Certifying the spin gap of a C₁₁H₁₁ anion with one square in the Hubbard model

The neutral parent is C₁₁H₁₁, with the SMILES [CH2]C1=C(C(=C)C=C)C(=C)C1=C. Its 11 carbons, numbered in that order, have one π orbital each, and the 11 bonds are 1–2–3–4–5, 6–7, 8–9, 10–11, 2–10, 3–8, 4–6 and 8–10. The Hamiltonian is H = −t Σ hᵢⱼ + U Σ nᵢ↑nᵢ↓, where hᵢⱼ = Σσ (c†ᵢσ cⱼσ + h.c.) hops along a bond. Here t = 1 and U = 6, so energies are in units of t.

For 12 π electrons in this finite lattice model, E(S) is the lowest energy with total spin S. Which spin lies lowest, and by how much?

Bounds are rounded outwards (lower ones down, upper ones up). Gaps and ratios come from the rounded numbers.

The Hückel levels are ±2.4669, ±1.7014, ±1, ±0.8312, ±0.5733 and 0, so 12 free electrons close a shell below a gap of 0.5733. Atom by atom, the frontier orbitals are (0.50, 0, −0.50, 0, 0.50, 0, 0, 0, 0.50, 0, 0) at 0 and (0.28, −0.16, 0.08, 0.27, −0.47, 0.23, −0.40, −0.16, 0.28, −0.27, 0.47) at 0.5733. The table has the first four of the six possible spins.

S | multiplets | free electrons | E(S) ≤ (Lanczos vector)
0 | 60,984 | −13.15 | 0.017
1 | 98,010 | −12.57 | 0.223
2 | 45,375 | −11.17 | 0.687
3 | 8,470 | −9.34 | 1.313

The trial states suggest Δ = E(1) − E(0) ≈ 0.206, but a positive lower bound on Δ needs a lower bound on E(1) above 0.017. We minimize ⟨H⟩ over moments for which ⟨A†B⟩ is a positive semidefinite matrix, and verify the dual solution in interval arithmetic. The sector enters as ⟨A†Z⟩ = 0 for Z = Σnᵢ − 12 and the total Sᶻ − S and S⁺, which annihilate a multiplet's top state. Moments are averaged over the symmetry (1↔9, 2↔8). Rung 0 draws A and B from 1, cᵢσ, nᵢ, nᵢ↑nᵢ↓, cᵢ↑cᵢ↓ and the spins Sᵢ, and each later rung adds a family, all together with adjoints, spin-rotated images and i ↔ j.

rung | added | moments | seconds | E(0) ≥ | E(1) ≥ | Δ ≥ | Δ ≤
0 | – | 289 and 528 | 0.9 | −7.146 | −6.573 | −6.590 | 7.369
1 | nᵢ↓cᵢ↑ on the 11 atoms | 404 and 758 | 1.4 | −1.436 | −1.294 | −1.311 | 1.659
2 | Sᶻᵢcⱼ↑ + S⁻ᵢcⱼ↓ on the 11 bonds | 776 and 1531 | 6.0 | −0.652 | −0.505 | −0.522 | 0.875
3 | Sᶻᵢcₖ↑ + S⁻ᵢcₖ↓ on the 14 pairs i, k two bonds apart | 1511 and 3164 | 31 | −0.459 | −0.338 | −0.355 | 0.682
4 | three-site density matrices, ρ ⪰ 0 on the 16 connected triples | 2054 and 4446 | 88 | −0.318 | −0.171 | −0.188 | 0.541

No rung proves Δ > 0: the last leaves 0.394 between the bounds on E(1), which is 1.9 times the expected gap. The differences of each rung's two lower bounds, 0.142, 0.147, 0.121 and 0.147 from rung 1 on, are only estimates. At rung 2, a rotation-invariant mixture with only ⟨S²⟩ ≥ 2 has 776 moments and gives E(1) ≥ −0.655, a loss of 0.150. Keeping Sᶻ = 1 but dropping the condition on S⁺ gives −0.508, a loss of 0.003.

Some uncertified moments at rung 4, beside the symmetry-averaged trial states', are:

moment | S = 0, optimum | S = 0, trial | S = 1, optimum | S = 1, trial
⟨Sᶻ₁⟩ | 0.000 | 0.000 | 0.184 | 0.220
⟨Sᶻ₂⟩ | 0.000 | 0.000 | −0.008 | −0.050
⟨Sᶻ₃⟩ | 0.000 | 0.000 | 0.084 | 0.120
⟨Sᶻ₄⟩ | 0.000 | 0.000 | 0.001 | −0.009
⟨Sᶻ₅⟩ | 0.000 | 0.000 | 0.292 | 0.370
⟨Sᶻ₆⟩ | 0.000 | 0.000 | 0.005 | −0.013
⟨Sᶻ₇⟩ | 0.000 | 0.000 | 0.099 | 0.077
⟨Sᶻ₁₀⟩ | 0.000 | 0.000 | 0.010 | −0.031
⟨h₁₂⟩ | 0.961 | 1.020 | 0.897 | 0.907
⟨h₂₃⟩ | 0.740 | 0.710 | 0.721 | 0.655
⟨h₂,₁₀⟩ | 0.642 | 0.505 | 0.692 | 0.599
⟨h₃₄⟩ | 0.851 | 0.812 | 0.865 | 0.892
⟨h₄₅⟩ | 0.895 | 0.941 | 0.766 | 0.681
⟨h₄₆⟩ | 0.679 | 0.582 | 0.756 | 0.687
⟨h₆₇⟩ | 1.050 | 1.067 | 0.982 | 1.028
⟨h₁₀,₁₁⟩ | 0.997 | 1.063 | 0.914 | 0.995
electrons per orbital at 0.0000 | 1.323 | 1.570 | 1.137 | 1.081
electrons per orbital at 0.5733 | 0.694 | 0.585 | 0.896 | 1.013
electrons per orbital at 0.8312 | 0.487 | 0.462 | 0.528 | 0.489
electrons per orbital at 1.0000 | 0.439 | 0.436 | 0.477 | 0.460

For other values of U the first rungs give these lower bounds on Δ.

U | E(0) ≤ | E(1) ≤ | difference | rung 1 | rung 2
1 | −10.073 | −9.637 | 0.436 | 0.213 | 0.341
2 | −7.451 | −7.100 | 0.351 | −0.243 | 0.088
4 | −3.262 | −3.004 | 0.258 | −0.928 | −0.305
8 | 2.807 | 2.977 | 0.170 | −1.522 | −0.632
16 | 12.162 | 12.262 | 0.100 | −1.795 | −0.750